Magnetization steps of spins 3/2 on a 13-site fragment of the simple cubic lattice

All 13 sites have spin s = 3/2. H = Σ J Sᵢ·Sⱼ over 18 bonds:
J = 1 on 1–3, 1–5, 2–3, 2–6, 3–7, 4–5, 4–6, 5–7, 6–7, 7–8, 7–9, 7–11, 8–10, 8–12, 9–10, 9–13, 11–12, 11–13
Bound the lowest energy E(S) of each total spin. With M the total Sᶻ, which M are provably the ground state's in H − hM?

Bounds on E(S) are rounded outwards (lower ones down, upper ones up), and the largest ε is rounded up. Gaps, steps and percentages come from the printed numbers.

The polarized state has E(39/2) = 18×2.25 = 40.5. A magnon Σ uᵢS⁻ᵢ lowers this by ε if εuᵢ = Σⱼ J sⱼ(uᵢ − uⱼ). Here Σⱼ J sⱼ is 3 on {1,2,4,10,12,13}, 4.5 on {3,5,6,8,9,11} and 9 on {7}, which leads to ε(ε² − (15/2)ε + 9/2)(ε² − (15/2)ε + 45/4)⁴(ε² − (33/2)ε + 117/2) = 0. The largest ε is the top root of ε² − (33/2)ε + 117/2, just under 11.3424. With each spin split into 2s spins 1/2, magnons are bosons whose hard cores and SᶻSᶻ repulsion (J > 0) only raise the energy, so E(39/2 − k) ≥ 40.5 − 11.3424k, and ε is the saturation field.

For S = 33/2, split H − 9M into solvable pieces and their symmetry images, whose minima add up to a lower bound. S(A) sums the spins on the sites A, and a ⊗ b → c gives the sizes of two spins and of their sum. M′ is a piece's own M:
  S₃·S(1,2) − (9/2)M′ is least at 3/2 ⊗ 3 → 7/2: 0 − (9/2)×(7/2) = −63/4; likewise S₅·S(1,4), S₆·S(2,4), S₈·S(10,12), S₉·S(10,13) and S₁₁·S(12,13)
  (1/9) S₇·S(3,5,8) − (1/2)M′ is least at 3/2 ⊗ 9/2 → 4: (1/9)×(−17/4) − (1/2)×4 = −89/36 [18 images]
Bonds in several pieces get their full J: 9×1/9 = 1 on 3–7 (and bonds equivalent by symmetry). The pieces' fields total 2×9/2 = 9 on 1, 2, 4, 10, 12, 13; 9/2 + 9×1/2 = 9 on 3, 5, 6, 8, 9, 11; 18×1/2 = 9 on 7. The sum is −6×63/4 − 18×89/36 = −139, so at M = S, E(S) ≥ −139 + 9S.

A moment bound minimizes ⟨H⟩ requiring only ⟨O†O⟩ ≥ 0 for spin polynomials O of a given degree (at degree 3, scalars and vectors on connected sites), and that S² acts as S(S+1) in the moments used. From degree 2 it also uses two facts about a sector's lowest state: ⟨[H, Sᵢ·Sⱼ×Sₖ]⟩ = 0, and ⟨[O, [H, O]]⟩ ≥ 0 for O = Σ c Sᵢ·Sⱼ. At S = 33/2 the sizes are 9 (<0.1 s), 156 (0.2 s) and 461 (0.5 s) moments. Certified bounds on E(S), with the pieces retuned for each S:
S | multiplets | magnons ≥ | pieces ≥ | degree 1 ≥ | degree 2 ≥ | degree 3 ≥ | trial ≤
37/2 | 12 | 29.157 | 29.000 | 0.915 | 29.106 | 29.157 | 29.158
35/2 | 78 | 17.815 | 18.785 | −6.482 | 18.908 | 19.028 | 19.033
33/2 | 364 | 6.472 | 9.500 | −13.372 | 10.065 | 10.263 | 10.277
31/2 | 1352 | −4.870 | 1.071 | −19.796 | 3.058 | 3.396 | 3.458
29/2 | 4212 | −16.212 | −6.643 | −25.779 | −3.343 | −2.920 | −2.827
27/2 | 11,362 | −27.555 | −14.250 | −31.339 | −9.245 | −8.769 | −8.655
25/2 | 27,092 | −38.897 | −20.794 | −36.486 | −14.690 | −14.185 | −14.062
23/2 | 57,915 | −50.240 | −25.774 | −41.231 | −19.703 | −19.189 | −19.061
21/2 | 112,112 | −61.582 | −30.157 | −45.579 | −24.297 | −23.791 | −23.661
19/2 | 197,912 | −72.924 | −34.540 | −49.537 | −28.482 | −27.998 | −27.870
17/2 | 320,112 | −84.267 | −38.697 | −53.109 | −32.263 | −31.812 | −31.688
15/2 | 475,696 | −95.609 | −42.364 | −56.297 | −35.644 | −35.236 | −35.117
13/2 | 649,936 | −106.952 | −46.000 | −59.105 | −38.629 | −38.268 | −38.158
11/2 | 815,112 | −118.294 | −49.125 | −61.534 | −41.219 | −40.909 | −40.808
9/2 | 933,712 | −129.636 | −49.500 | −63.587 | −43.414 | −43.155 | −43.065
7/2 | 966,602 | −140.979 | −49.500 | −65.265 | −45.212 | −45.003 | −44.926
5/2 | 884,520 | −152.321 | −49.500 | −66.570 | −46.608 | −46.445 | −46.387
3/2 | 679,172 | −163.664 | −49.500 | −67.501 | −47.566 | −47.460 | −47.440
1/2 | 369,512 | −175.006 | −49.500 | −65.384 | −46.240 | −46.062 | −46.010

Relative to the spectrum's width, about 40.5 + 47.44 = 87.94, the worst gaps to the trial energies are 147% for magnons (at S = 1/2), 9.5% for pieces (at S = 11/2), 32% for degree 1 (at S = 37/2), 0.73% for degree 2 (at S = 23/2) and 0.15% for degree 3 (at S = 21/2).

M = S is lowest wherever its trial energy − hS is below the lower bound − hS′ of every other spin S′. That proves these steps below saturation:
  M = 3/2 between h = 0 and −46.445 + 47.44 = 0.995
  M = 5/2 between h = −46.387 + 47.46 = 1.073 and −45.003 + 46.387 = 1.384
  M = 7/2 between h = −44.926 + 46.445 = 1.519 and −43.155 + 44.926 = 1.771
  M = 9/2 between h = −43.065 + 45.003 = 1.938 and −40.909 + 43.065 = 2.156
  M = 11/2 between h = −40.808 + 43.155 = 2.347 and −38.268 + 40.808 = 2.54
  M = 13/2 between h = −38.158 + 40.909 = 2.751 and −35.236 + 38.158 = 2.922
  M = 15/2 between h = −35.117 + 38.268 = 3.151 and −31.812 + 35.117 = 3.305
  M = 17/2 between h = −31.688 + 35.236 = 3.548 and −27.998 + 31.688 = 3.69
  M = 19/2 between h = −27.87 + 31.812 = 3.942 and −23.791 + 27.87 = 4.079
  M = 21/2 between h = −23.661 + 27.998 = 4.337 and −19.189 + 23.661 = 4.472
  M = 23/2 between h = −19.061 + 23.791 = 4.73 and −14.185 + 19.061 = 4.876
  M = 25/2 between h = −14.062 + 19.189 = 5.127 and −8.769 + 14.062 = 5.293
  M = 27/2 between h = −8.655 + 14.185 = 5.53 and −2.92 + 8.655 = 5.735
  M = 29/2 between h = −2.827 + 8.769 = 5.942 and 3.396 + 2.827 = 6.223
  M = 31/2 between h = 3.458 + 2.92 = 6.378 and 10.263 − 3.458 = 6.805
  M = 33/2 between h = 10.277 − 3.396 = 6.881 and 19.028 − 10.277 = 8.751
  M = 35/2 between h = 19.033 − 10.263 = 8.77 and 29.157 − 19.033 = 10.124
  M = 37/2 between h = 29.158 − 19.028 = 10.13 and 40.5 − 29.158 = 11.342
The widest of these, at 11/13 of the full M, spans 16% of the saturation field. With the upper and lower bounds swapped, the same test shows that S = 1/2 is never lowest at any h ≥ 0. The graph is bipartite, so Lieb–Mattis gives S = 3/2 at h = 0 without any numerics.